Is there a complete gap above band 6 of a square lattice with plane group p4gm?

An atom in the infinite continuum has H = −∇² + V with

V = −10 cos x cos y − 6 (sin 3x sin 2y − sin 2x sin 3y).

Lengths are in units of a/2π and energies of (2πħ/a)²/2m, for a square of side a. Reciprocal vectors G = (h, j) have integer entries, and |G|² = h² + j². Bound Δ = min E₇(k) − max E₆(k), over the whole Brillouin zone of the primitive cell.

Bounds are rounded outwards (lower ones down, upper ones up), and squared distances are rounded up. Percentages and bounds on Δ come from the printed numbers, unless marked “before rounding” or “by slope”.

Term by term V ≥ −(10×1 + 6×2) = −22, and subdividing the cell proves V ≥ v = −10.1. Treated as separate oscillators (uncertified), the wells give Δ ≈ 0.030.

well at (in units of π) | per primitive cell | V | curvatures κ | quanta √(2κ) | lowest level
(0, 0) | 2 | −10.0 | 10.0, 10.0 | 4.47, 4.47 | −5.5
(0.16, 0.35) | 8 | −9.6 | 16.6, 64.8 | 5.76, 11.4 | −1.0
(0.79, 0.21) | 4 | −4.4 | 51.8, 73.5 | 10.2, 12.1 | 6.8

Symmetry and time reversal leave 1/8 of the zone, a triangle with corners Γ = (0, 0), X = (1/2, 0) and M = (1/2, 1/2), where |k|² ≤ 1/2. Plane waves up to a cutoff give upper bounds. On the rest H(k) ≥ d(G) = (|G| − |k|max)² − 10.1. If every d exceeds −1, subtracting Σ V|G⟩⟨G|V/(d + 1) over them (Schur) gives a lower matrix, whose levels below −1 are lower bounds at every k. Where a coarse search puts the edges, the two matrices give:

G² up to | waves | least d | E₆ at M | E₇ at Γ
2 | 9 | (√4 − 0.707)² − 10.1 ≈ −8.4 | ≤ 2.51, no lower bound | ≤ 2.01, no lower bound
5 | 21 | (√8 − 0.707)² − 10.1 ≈ −5.6 | ≤ −0.57, no lower bound | ≤ 0.92, no lower bound
13 | 45 | (√16 − 0.707)² − 10.1 ≈ 0.7 | [−5.25, −2.16] | [−4.81, −1.14]
29 | 97 | (√32 − 0.707)² − 10.1 ≈ 14.4 | [−2.606, −2.535] | [−1.46, −1.33]
53 | 177 | (√58 − 0.707)² − 10.1 ≈ 37.6 | [−2.5832, −2.5815] | [−1.3931, −1.3912]
90 | 293 | (√97 − 0.707)² − 10.1 ≈ 73.5 | [−2.58293, −2.58289] | [−1.39244, −1.39239]

With 293 waves, the symmetry points and corners show that Δ ≤ −1.39 + 2.59 = 1.2:

k | levels for V = 0 | lower bands, roughly | E₆ | E₇
Γ | 0, 1 (×4), 2 (×4) | −6.0, −6.0, −2.8, −2.8, −2.6 | [−2.59, −2.58] | [−1.40, −1.39]
X | 1/4 (×2), 5/4 (×4), 9/4 (×2) | −6.0, −6.0, −2.7, −2.7, −2.7 | [−2.70, −2.69] | [−1.11, −1.10]
M | 1/2 (×4), 5/2 (×8) | −6.0, −6.0, −2.8, −2.8, −2.6 | [−2.59, −2.58] | [−1.20, −1.19]

In between, use that H(k) − |k|² is affine in k. Cut the domain into six cells and freeze the six lowest states of each centre. Their top Ritz value is at least E₆ and convex in k, so the corners prove E₆ ≤ −2.49:

corners | top Ritz value there
Γ, (1/4, 0), (1/4, 1/4) | −2.49, −2.58, −2.54
(1/4, 0), X, (1/4, 1/4) | −2.59, −2.62, −2.49
(1/4, 1/4), (3/8, 1/8), (1/2, 1/4) | −2.53, −2.60, −2.58
(1/4, 1/4), (1/2, 1/4), (3/8, 3/8) | −2.55, −2.57, −2.56
(3/8, 1/8), X, (1/2, 1/4) | −2.61, −2.66, −2.58
(3/8, 3/8), (1/2, 1/4), M | −2.56, −2.57, −2.53

For E₇, cut the domain afresh, and in each cell add to the lower matrix a large multiple of the projector on the centre's six lowest states. That has rank six, so the least eigenvalue μ is still at most E₇. For any point c, μ − |k − c|² is concave in k, so its least value at the corners bounds the whole cell. With rounded entries this gives E₇ ≥ −1.40:

corners | μ there | c | squared distance to c | least difference
Γ, (1/8, 0), (1/16, 1/16) | −1.40, −1.38, −1.39 | Γ | 0, 0.02, 0.01 | −1.40
(1/16, 1/16), (1/8, 0), (1/8, 1/8) | −1.39, −1.38, −1.36 | (1/16, 1/16) | 0, 0.01, 0.01 | −1.39
(1/8, 0), (1/4, 0), (1/8, 1/8) | −1.38, −1.32, −1.37 | (0.12, 0.02) | 0.01, 0.02, 0.02 | −1.39
(1/8, 1/8), (1/4, 0), (1/4, 1/4) | −1.37, −1.34, −1.29 | (0.13, 0.12) | 0.01, 0.03, 0.04 | −1.38
(1/4, 0), X, (1/4, 1/4) | −1.33, −1.15, −1.34 | (0.25, 0.15) | 0.03, 0.09, 0.01 | −1.36
(1/4, 1/4), X, M | −1.31, −1.19, −1.31 | (0.38, 0.37) | 0.04, 0.16, 0.04 | −1.35

Conversely, E₆ ≥ −2.582923 at M and E₇ ≤ −1.392392 at Γ, so Δ ≤ 1.190531. The slack is the distance to that, as a share of its size. Now bisect the worst cell repeatedly, each half keeping its parent's bound if that is better. Here the corner values and distances aren't rounded. For comparison, the last column uses only that √(E + 10.1) has slope at most 1 in k, with at least as many cells.

cells | max E₆ ≤ | min E₇ ≥ | Δ ≥ | slack | time | Δ ≥, by slope
1 + 1 | −2.28 | −1.62 | 0.66 | 45% | 79 ms | −2.91
6 + 6 | −2.493 | −1.399 | 1.094 | 8.1% | 0.6 s | −0.72
24 + 24 | −2.571 | −1.393 | 1.178 | 1.1% | 2.3 s | 0.29
100 + 24 | −2.58256 | −1.39244 | 1.19012 | 0.035% | 4.1 s | 0.81
400 + 24 | −2.582892 | −1.392437 | 1.190455 | 0.0064% | 11 s | 1.04

So 1.190455 ≤ Δ ≤ 1.190531, and the gap is complete. Before rounding, the cutoff's uncertainty in the two levels behind the upper bound makes up nearly all of this interval. Discarding the cells whose bounds rule them out puts the maximum within 0.079 of M and the minimum within 0.012 of Γ, up to symmetry, so the gap is indirect. The oscillator estimate is about 0.025 times the gap.

The same proof at other depths gives:

V scaled by | max E₆ | min E₇ | Δ
0.25 | [1.64, 1.65] | [1.65, 1.66] | [0.00, 0.02]
0.5 | [0.42, 0.43] | [0.97, 0.98] | [0.54, 0.56]
0.75 | [−1.01, −1.00] | [−0.09, −0.08] | [0.91, 0.93]
1 | [−2.582923, −2.582892] | [−1.392437, −1.392392] | [1.190455, 1.190531]